Cutting a sawtooth ring of 8 triangles into fragments: lower bounds in the extended Hubbard model

The 16 sites have one orbital each, and the 24 bonds are 1–2–…–8, 1–8, 1–9, 1–10, 2–9, 2–11, 3–11, 3–12, 4–12, 4–13, 5–13, 5–14, 6–14, 6–15, 7–15, 7–16, 8–10 and 8–16. The Hamiltonian is H = −t Σ hᵢⱼ + U Σ nᵢ↑nᵢ↓ + V Σ (nᵢ − 1)(nⱼ − 1), where hᵢⱼ = Σσ (c†ᵢσ cⱼσ + h.c.) hops along a bond. Here t = −1, U = 3 and V = 1 on the bonds, so energies are in units of |t|.

We bound E₀, the lowest energy of this finite lattice model with 18 electrons, using interacting pieces of at most five sites.

Bounds are rounded outwards (lower ones down, upper ones up). Gaps and percentages come from the printed numbers.

From above, the best determinant found, which breaks spin symmetry with |n↑ − n↓| up to 0.46, gives −11.966 and a matrix-product state of bond dimension 200 gives E₀ ≤ −13.020, with a hopping energy of −23.2. For a lower bound, put xᵢ = nᵢ − 1 and qᵢ = xᵢ²/2. Since Σxᵢ = 2, the on-site terms equal 3Σqᵢ + 3, and any multiple μ(Σxᵢ − 2) can be subtracted. If H is cut into pieces, E₀ is at least the sum of their lowest eigenvalues, each taken over all electron numbers N and spins S (Anderson's bound).

Start with the triangles. Each term is shared equally among those of the eight pieces that contain it. Here μ = −0.6, which leaves a constant of 1.8. Like pieces share a row.

piece | how many | N, S | energy ≥
h₁₂ + h₁₉ + h₂₉ + 1.5(q₁ + q₂) + 3q₉ + 0.3(x₁ + x₂) + 0.6x₉ + x₁x₂ + x₁x₉ + x₂x₉ | 8 | 3, 1/2 | −2.561

So E₀ ≥ 1.8 − 8×2.561 = −18.688.

The next table tunes the shares, then adds a free-electron piece that spans the whole graph (its minimum is −Σ|one-electron levels|), and then lets overlapping pieces trade terms Sᵢ·Sⱼ, xᵢxⱼ and longer hops that cancel in the sum. Each entry has its own tuned μ. A piece that lies inside a larger one is dropped.

pieces | how many | sites in each | equal | tuned | free piece | trades | gap/hopping energy | seconds
bonds | 24 | 2 | −40.52 | −38.67 | −19.84 | −19.84 | 29% | 0.3
stars (a site and its neighbours) | 8 | 5 | −16.44 | −14.47 | −14.46 | −13.96 | 4.1% | 1.2
connected triples | 40 | 3 | −25.66 | −17.70 | −16.05 | −15.68 | 11% | 1
triangles | 8 | 3 | −17.85 | −17.85 | −16.05 | −16.05 | 13% | 0.1
connected sets of four | 64 | 4 | −23.95 | −15.96 | −15.28 | −14.95 | 8.3% | 3.0

For the stars, the three steps remove 58%, 0.3% and 15% of the equal shares' gap.

Here is a whole certificate on the stars, with the shares from the column “trades” rounded. Here μ = 0.75, which leaves a constant of 4.5. Copies are images under the symmetries of H. A piece's slack is its mean in the symmetry-averaged trial state less its bound.

piece | copies | N, S | energy ≥ | slack
0.35(h₁₂ + h₂₃) + 0.15h₁₃ + 0.25(h₁₉ + h₃,₁₁) + 0.11(h₁,₁₁ + h₃₉) + 0.64(h₂₉ + h₂,₁₁) − 0.03h₉,₁₁ + 0.13(q₁ + q₃) + 2.74q₂ + 1.5(q₉ + q₁₁) + 0.05(x₁ + x₃) − 0.56x₂ − 0.34(x₉ + x₁₁) + 0.5(x₁x₂ + x₂x₃) + 0.13(x₁x₉ + x₃x₁₁) + 0.87(x₂x₉ + x₂x₁₁) − 0.14(S₁·S₉ + S₃·S₁₁) + 0.14(S₂·S₉ + S₂·S₁₁) | 8 | 6, 0 | −1.706 | 0.089
0.3(h₁₂ + h₁₈ + h₂₃ + h₃₄ + h₄₅ + h₅₆ + h₆₇ + h₇₈) − 0.15(h₁₃ + h₁₇ + h₂₄ + h₂₈ + h₃₅ + h₄₆ + h₅₇ + h₆₈) + 0.11(h₁₉ + h₁,₁₀ + h₂₉ + h₂,₁₁ + h₃,₁₁ + h₃,₁₂ + h₄,₁₂ + h₄,₁₃ + h₅,₁₃ + h₅,₁₄ + h₆,₁₄ + h₆,₁₅ + h₇,₁₅ + h₇,₁₆ + h₈,₁₀ + h₈,₁₆) − 0.11(h₁,₁₁ + h₁,₁₆ + h₂,₁₀ + h₂,₁₂ + h₃₉ + h₃,₁₃ + h₄,₁₁ + h₄,₁₄ + h₅,₁₂ + h₅,₁₅ + h₆,₁₃ + h₆,₁₆ + h₇,₁₀ + h₇,₁₄ + h₈₉ + h₈,₁₅) + 0.03(h₉,₁₀ + h₉,₁₁ + h₁₀,₁₆ + h₁₁,₁₂ + h₁₂,₁₃ + h₁₃,₁₄ + h₁₄,₁₅ + h₁₅,₁₆) − 0.29(x₁ + x₂ + x₃ + x₄ + x₅ + x₆ + x₇ + x₈) − 0.07(x₉ + x₁₀ + x₁₁ + x₁₂ + x₁₃ + x₁₄ + x₁₅ + x₁₆) | 1 | free | −4.836 | 0.256

So E₀ ≥ 4.5 − 8×1.706 − 4.836 = −13.984. The slacks of all copies add up to 0.968, which is this certificate's gap up to rounding, and 74% of that lies in the piece on {1, 2, 3, 9, 11} and its images. The best entry in the table of all the cuts gives −13.96 ≤ E₀ ≤ −13.020.